Delsarte–Yudin and Cohn–Woo three-point bounds for 13 axes on ℝP⁶ with the Riesz repulsion 1/r⁵

N = 13 undirected axes in ℝ⁷ act as classical particles. Two at an angle θ have the distance r = sin θ. The energy E sums 1/r⁵ over all 78 pairs, and E₀ is its minimum.

Bounds are rounded outwards (lower ones down, upper ones up). The percentages that pairs and triples leave or close come from the printed bounds.

With t = cos²θ, a pair has f(t) = 1/(1 − t)^(5/2). The zonal polynomials of ℝP⁶ are P₁ = (7t − 1)/6, P₂ = (33t² − 18t + 1)/16, P₃ = (143t³ − 143t² + 33t − 1)/32, P₄ = (4199t⁴ − 6188t³ + 2730t² − 364t + 7)/384, … By the addition theorem, each structure factor S_k = 1 + (2/13) Σ_pairs P_k(t) is a sum of squares. For h = Σ c_k P_k,
E = 84.5 c₀ − 6.5 h(1) + Σ_pairs (f − h) + 6.5 Σ_(k≥1) c_k S_k,
so E₀ ≥ 84.5 c₀ − 6.5 h(1) if h ≤ f and c₁, c₂, … ≥ 0.

Where should h touch f? The uniform moments are ⟨t^j⟩ = 1/7, 1/21, … If S₁ to S_m vanished, a particle's 12 partners would have Σ t^j = 13⟨t^j⟩ − 1 = 6/7, −8/21, … up to j = m. Rule m, the Gauss or Radau quadrature for these sums, puts w partners at each root t of a polynomial. As f's derivatives are nonnegative, its Hermite interpolant there is an h ≤ f. Each has c_k ≥ 0, and proves E₀ ≥ 6.5 Σ w f. The last column is the rule's own 1 + Σ w P_(m+1)(t), which no real configuration can make negative. All entries are calculated from the unrounded t and w.
m | polynomial | t (w) | f(t) | lower bound | S_(m+1)
1 | 14t − 1 | 1/14 (12) | 1.204 | 93.876 | 0.91
At m = 2, the rule has a root outside (0, 1). Rule 1 has S₃ = 1.3, S₄ = 0.77, S₅ = 1.2, S₆ = 0.92, S₇ = 1.0, and nothing negative up to k = 12, so by duality those degrees add nothing.

The tangent at t = 0.07 is, to 5 decimals,
h = 1.19893 + 3.22292(t − 0.07)
= 0.97332 + 3.22292t
= 1.43374 + 2.7625 P₁.
Here f − h = (t − 0.07)² f⁽²⁾(ξ)/2 ≥ 0, h(1) = 4.19624 and E₀ ≥ 93.87.

Rule 1 needs equiangular axes with Σ_z (x·z)(z·y) = (13/7) x·y. Among the 11 triangles on a pair, positive minus negative products of cosines would number (−1/7)/√t = −0.5345, so 5.233 would be positive, which isn't an integer. About one particle, each of its partners would see others at azimuthal cosines 0.211 (×5.233), −0.365 (×5.767), so (from the unrounded values) their structure factors on S⁵ would start 0, 0, 1.23, 0.83, 1.11, 1.34.

For three distinct particles x, y, z let u = x·y, v = x·z, p = y·z − uv and q = (1 − u²)(1 − v²). The zonal polynomials of the azimuths about x become Q₀ = 1, Q₁ = p, Q₂ = (6p² − q)/5, Q₃ = (8p³ − 3pq)/5, Q₄ = (80p⁴ − 48p²q + 3q²)/35, Q₅ = (24p⁵ − 20p³q + 3pq²)/7, … Averaged over triples, for i, j of the parity of k, M_k[i, j] = 11⟨u^i v^j Q_k⟩ + ⟨u^(i+j) (1 − u²)^k⟩ is positive semidefinite, by the same addition theorem, and the Gram determinant requires q ≥ p². A semidefinite program adds this up to total degree D, and interval arithmetic verifies its bound (D = 20 lost precision and is left out).
D | moments | nearest shells t (w) with w > 0.06, uncertified | lower bound | seconds
8 | 14 | 0.07 (12) | no gain | 0.2
12 | 33 | 0.07 (12) | no gain | 0.5
16 | 63 | 0.07 (12) | no gain | 1.5

The best of 1000 numerical descents has, numerically, 5 kinds of site (4 + 4 + 2 + 2 + 1), with t from 0.016 to 0.109. Its verified energy gives 93.876 ≤ E₀ ≤ 94.293. Pairs alone leave 0.44% of the upper bound. Triples close 0% of that at D = 8, 0% at D = 12 and 0% at D = 16, leaving 0.44%.